Hydrogen in a hard sphere with an axial octupole

In atomic units and without spin, H = ½p² − 1/r + 0.1(2z³ − 3x²z − 3y²z) in the continuum ball r < 2, with ψ = 0 at its wall. Enclose E, the lowest level with L_z = 1. Levels are counted within that sector.

Bounds are rounded outwards (lower ones and floors down, upper ones up). Gaps come from the printed numbers.

Split off U = 0.1(2z³ − 3x²z − 3y²z), which is at least −1.6 in the ball. The rest separates, and local energies bound its first levels:
level | orbital | at least | with U = −1.6
1 | 2p | 1.576 | −0.024
2 | 3d | 3.327 | 1.727
3 | 4f | 5.342 | 3.742

Try f = r(2 − r)Y(1, 1), where Y(ℓ, m) are normalized spherical harmonics with Condon–Shortley signs.
  (2z³ − 3x²z − 3y²z)Y(1, 1) = r³[−(6√5/35)Y(2, 1) + (2√30/21)Y(4, 1)], and ⟨r³⟩ = 7/3.
With ⟨½p²⟩ = 21/8 and ⟨1/r⟩ = 7/8, E ≤ 2.625 − 0.875 ≤ 1.750, and the variance is 2.220. Temple's bound E ≥ ⟨H⟩ − variance/(ρ − ⟨H⟩) needs a floor ρ under level 2 but above ⟨H⟩, and 1.727 is too low.

To raise it, replace U by sU − 1.6(1 − s), so that every level rises with s. A floor ρ for one level then stays valid at larger s. There, each negative root of (H − ρ)v = μ(H − ρ)²v in a basis gives a floor ρ + 1/μ for one of the levels below (Lehmann). With 105 polynomials, and each s chosen beforehand from their Ritz values:
s | floor used | new floors, from level 1 | seconds, given the matrices
1 | 3.742 for level 3 | 1.569, 3.325 | 0.004
With ρ = 3.325 as the floor for level 2, the single function f gives about 1.7500 − 2.220/1.575, so E ≥ 0.3. Two orthogonal functions, each normalized, do better:
function | row of H | row of H² | coefficient
r(2 − r)Y(1, 1) | 1.7500, 0.9682 | 5.2828, 14.9437 | 50
r(2 − r)(r − 5/4)Y(1, 1) | 0.9682, 7.0500 | 14.9437, 84.1967 | −9
That mixture has ⟨H⟩ ≈ 4074.67/2581 ≈ 1.5787, ⟨H²⟩ ≈ 6577.6027/2581 ≈ 2.5485 and variance 0.0562, so 1.546 ≤ E ≤ 1.579.

Lehmann's lower bound is Temple's for the best mixture. Here it and Ritz's upper bound use polynomials in r, x, y and z that vanish at the wall, and Δ ≈ 1.76 is the distance to level 2.
degree | functions | Lehmann from 1.727 | Lehmann from 3.325 | Ritz | gap/Δ | seconds, given the matrices
2 | 1 | no bound | 0.3 | 1.8 | 0.85 | 0.003
3 | 3 | 1.23 | 1.547 | 1.576 | 0.016 | 0.003
4 | 6 | 1.39 | 1.557 | 1.573 | 0.0091 | 0.003
5 | 10 | 1.516 | 1.5662 | 1.5705 | 0.0024 | 0.005
6 | 15 | 1.56940 | 1.569921 | 1.569963 | 2.4e-5 | 0.005
8 | 28 | 1.569889 | 1.5699537 | 1.5699599 | 3.5e-6 | 0.005
10 | 45 | 1.56995942 | 1.569959570 | 1.569959585 | 8.5e-9 | 0.006

The best function has ⟨2z³ − 3x²z − 3y²z⟩ ≈ −0.121 (f has 0), and its largest weights are 0.9975 on Y(1, 1), 0.0021 on Y(2, 1), 3.8e-4 on Y(4, 1) and 4.3e-7 on Y(5, 1) (uncertified).

Scaling the applied field:
factor | steps in s | level 2's floor before | after | lower | upper
0.1 | 0 | 3.167 | 3.167 | 1.57595 | 1.57596
0.3 | 1 | 2.847 | 3.327 | 1.57547 | 1.57548
0.7 | 1 | 2.207 | 3.326 | 1.57304 | 1.57305
1 | 1 | 1.727 | 3.325 | 1.56995 | 1.56996
1.3 | 2 | 1.247 | 3.323 | 1.56578 | 1.56579